The scattering length of the tail 1/r⁴ + 1/r⁸ outside a hard core in the s wave, bounded by its Born series

In the continuum in three dimensions, H = −∇² + g v(r) (ħ = 1, mass ½), with v(r) = 1/r⁴ + 1/r⁸ outside a hard core at r = 1, where the wavefunction vanishes. At zero energy and ℓ = 0 the radial function R approaches 1 − a/r. How tightly do N Born terms confine a at g = 50 and g = −8.1, and what changes with v divided by r²?

Bounds are rounded outwards (lower ones down, upper ones up), as is the limit on the eigenvalues x, but coefficients in formulas go to the nearest. Percentages, except shares of μ, come from the printed numbers.

Expand r R = Σ(−g)ⁿfₙ from the free solution f₀ = r − 1. Later orders are bounded and solve −fₙ₊₁″ = v fₙ with fₙ₊₁(1) = 0. Then a = 1 + m₀g − m₁g² + m₂g³ − …, with mₙ = fₙ₊₁(∞).

v f₀ = 1/r³ − 1/r⁴ + 1/r⁷ − 1/r⁸
f₁ = 12/35 − 1/(2r) + 1/(6r²) − 1/(30r⁵) + 1/(42r⁶)
m₀ = 12/35 ≈ 0.3428571
v f₁ = 12/(35r⁴) − 1/(2r⁵) + 1/(6r⁶) + 12/(35r⁸) − 8/(15r⁹) + 4/(21r¹⁰) − 1/(30r¹³) + 1/(42r¹⁴)
f₂ = 47287/1891890 − 2/(35r²) + 1/(24r³) − 1/(120r⁴) − 2/(245r⁶) + 1/(105r⁷) − 1/(378r⁸) + 1/(3960r¹¹) − 1/(6552r¹²)
m₁ = 47287/1891890 ≈ 0.02499458
m₂ ≈ 0.002644594, m₃ ≈ 0.0002952200, m₄ ≈ 0.00003333932, m₅ ≈ 3.775606×10⁻⁶, m₆ ≈ 4.278838×10⁻⁷

These are moments of a positive measure μ on the eigenvalues x of the Birman–Schwinger kernel K = √v (−∇²)⁻¹ √v, and a − 1 = ∫ g dμ/(1 + gx). Here Tr K = 4/21 ≈ 0.19048 and Tr K² = 2411/171990 ≈ 0.014018, which exceeds each x², so 0 < x < 1/8.4. For g > −8.4, Jensen's inequality for dμ shows that 1 + (12g/35)/(1 + 47287g/648648) is below a for repulsion and above it for attraction. For x dμ it gives a ≤ 1 + 12g/35 − (47287g²/1891890)/(1 + 0.105807g). For (1 − 8.4x)dμ, whose mean is (m₁ − 8.4m₂)/(m₀ − 8.4m₁) ≈ 0.0209175, it gives a ≥ 1 + 0.161232g/(1 + 0.0209175g) + 0.181625g/(1 + 5g/42). With m₀m₂ − m₁² ≈ 0.00028199, m₀m₃ − m₁m₂ ≈ 0.000035118 and m₁m₃ − m₂² ≈ 3.8502×10⁻⁷, the two-point Gauss rule sharpens the first formula to 1 + (12g/35 + 0.0177035g²)/(1 + 0.124536g + 0.00136538g²). Decimals are shown rounded, while these formulas, the Born sums and the bounds use unrounded ones. The tables use such rules for N moments, fixing nodes at the ends of the range as needed (Radau, Lobatto), and gaps are relative to a − 1 as found by direct integration.

At g = 50 the series diverges, its radius being below m₀/m₁ ≈ 13.72:
N | Born sum | lower | upper | gap
1 | 18.14 | 3.46 | 18.2 | 243%
2 | −44.34 | 4.69 | 9.16 | 74%
3 | 286.2 | 6.24 | 8.21 | 32%
4 | −1559 | 6.77 | 7.66 | 15%
5 | 8860 | 6.85 | 7.148 | 4.9%
6 | −50130 | 7.058 | 7.130 | 1.2%
7 | 284100 | 7.061 | 7.0755 | 0.24%
Direct integration (uncertified) gives 7.0731, so the upper bound has 66% of the slack at N = 4.

At g = −8.1 the sector has no bound state, since 8.1 < 8.4:
N | Born sum | lower | upper | gap
1 | −1.777 | −76.8 | −1.7 | 353%
2 | −3.417 | −47.7 | −5.7 | 197%
3 | −4.822 | −41.8 | −13.2 | 134%
4 | −6.093 | −38.3 | −18.9 | 91%
5 | −7.256 | −31.5 | −20.17 | 53%
6 | −8.322 | −22.6 | −20.2799 | 11%
7 | −9.301 | −20.44 | −20.28590 | 0.72%
Direct integration (uncertified) gives −20.28616, so the four-term sum misses by 67% and the Gauss rule by 6.5%.

With v divided by r²:
v f₀ = 1/r⁵ − 1/r⁶ + 1/r⁹ − 1/r¹⁰
f₁ = 47/1260 − 1/(12r³) + 1/(20r⁴) − 1/(56r⁷) + 1/(72r⁸)
m₀ = 47/1260 ≈ 0.03730159
m₁ ≈ 0.001209113, m₂ ≈ 0.00004748747, m₃ ≈ 1.919992×10⁻⁶
Now Tr K = 23/360 ≈ 0.063889 and Tr K² = 6343/3580200 ≈ 0.0017717, so 0 < x < 1/23. For g > −23, 1 + 0.0132433g/(1 + 0.0123158g) + 0.0240583g/(1 + g/23) ≤ a ≤ 1 + 47g/1260 − 0.00120911g²/(1 + 0.0392746g). At g = 50 that is 1.788 ≤ a ≤ 1.846, around the integrated 1.8175, a gap of 7.1% instead of 32%. The Gauss rule 1 + (47g/1260 + 0.000502957g²)/(1 + 0.0458980g + 0.000214695g²) gives a ≥ 1.8149. Numerically, the largest x is 1/24.55 instead of 1/8.822, and its share of μ 76% instead of 59%.